3 + 2 unequal charges on the sphere S² with the inverse-cube repulsion 1/r³

5 classical particles lie on the unit sphere in ℝ³: 3 of kind A with charge q = 1 and 2 of kind B with charge q = 10. A pair at chord distance r has the energy qq′ times 1/r³. Enclose the lowest total energy E₀.

Bounds are rounded outwards (lower ones down, upper ones up). Unless stated otherwise, gaps come from the printed bounds.

With t = x·y = 1 − r²/2, two unit charges have f(t) = 1/(2 − 2t)^(3/2). The zonal polynomials of S² are P₁ = t, P₂ = (3t² − 1)/2, P₃ = (5t³ − 3t)/2, P₄ = (35t⁴ − 30t² + 3)/8, … By the addition theorem, Σ_ij z_i z_j P_k(t_ij) ≥ 0 for any weights z.

First take z = q. Then any h = Σ c_k P_k ≤ f with c₁, c₂, … ≥ 0 gives E₀ ≥ [529c₀ − 203h(1)]/2, as Σq = 23 and Σq² = 203. That is the Delsarte–Yudin problem for M = 529/203 ≈ 2.606 equal particles. If their low multipoles vanished, a particle's partners would have Σ t^j = M⟨t^j⟩ − 1, with the uniform average ⟨t^j⟩, that is −1, −0.1314, … The best h of degree m touches f at the nodes t of their Gauss or Radau rule, with weights w, and proves 101.5 Σ w f. The table uses the unrounded t and w.
m | t (w) | f(t) | lower bound
1 | −0.623 (1.61) | 0.1710 | 27.87

A single h touches f at the same t for all pairs, whatever their charges. Instead give pairs of the kinds a and b their own h_ab = c_ab + Σ G_k[a, b] P_k ≤ f. If the matrices G_k are positive semidefinite, each multipole term T_k = ½ Σ_ij q_i q_j G_k[a_i, a_j] P_k(t_ij) is nonnegative, and E is a constant plus Σ_pairs qq′(f − h_ab) + Σ T_k. A certificate of degree 2, checked in interval arithmetic, is
h_AA = 0.51319 + 1.0421 P₁ + 0.6539 P₂
h_AB = 0.36724 + 0.3676 P₁ + 0.0563 P₂
h_BB = 0.24785 + 0.1297 P₁ + 0.0049 P₂
The G_k pass an exact positivity test, with determinants 3.1×10⁻⁵, 3.4×10⁻⁵. The constant is qq′c_ab for each pair, less ½q² Σ_k G_k[a, a] for each particle:
E₀ ≥ 3 × 0.51319 + 60 × 0.36724 + 100 × 0.24785 − 1.5 × 1.696 − 100 × 0.1346 = 32.35497.

Semidefinite programs give the best certificates. The middle columns are the dual optimum's nearest shell with at least 0.05 partners, as t (partners), and are uncertified.
degree | A around A | A around B | B around B | lower bound | seconds
1 | 0.209 (2) | −0.202 (3) | −0.827 (1) | 31.917 | 0.09
2 | 0.387 (1.76) | −0.204 (3) | −0.826 (1) | 32.364 | 0.1
3 | 0.397 (1.41) | −0.17 (3) | −0.847 (1) | 32.583 | 0.1
6 | 0.397 (1.41) | −0.17 (3) | −0.847 (1) | 32.583 | 0.2
12 | 0.397 (1.41) | −0.17 (3) | −0.847 (1) | 32.583 | 0.5

The best of 800 numerical descents (point group C2v) has its nearest pairs in these ranges (up to four in a row).
pairs | t (partners) | energy of all such pairs
A around A | 0.42 (1.33), −0.64 (0.67) | 1.778
A around B | −0.12 (2), −0.28 (1) | 16.901
B around B | −0.85 (1) | 14.070
So 32.583 ≤ E₀ ≤ 32.749. Relative to the upper bound, the gap is 15% with a single h of degree 1, and with matrices 2.5% at degree 1, 1.2% at 2, 0.51% at 3, 0.51% at 6 and 0.51% at 12.

From unrounded values, the last gap comes from f − h on AB pairs (46%), T₃ (46%), T₂ (5%), f − h on AA pairs (3%) and other terms, each no larger (under 1% in all). In the degree-12 certificate, the top eigenvectors of G₁, G₂, …, times the charges, weight a B 3.33, 0.87, −0.97 times as much as an A, against the charge ratio 10.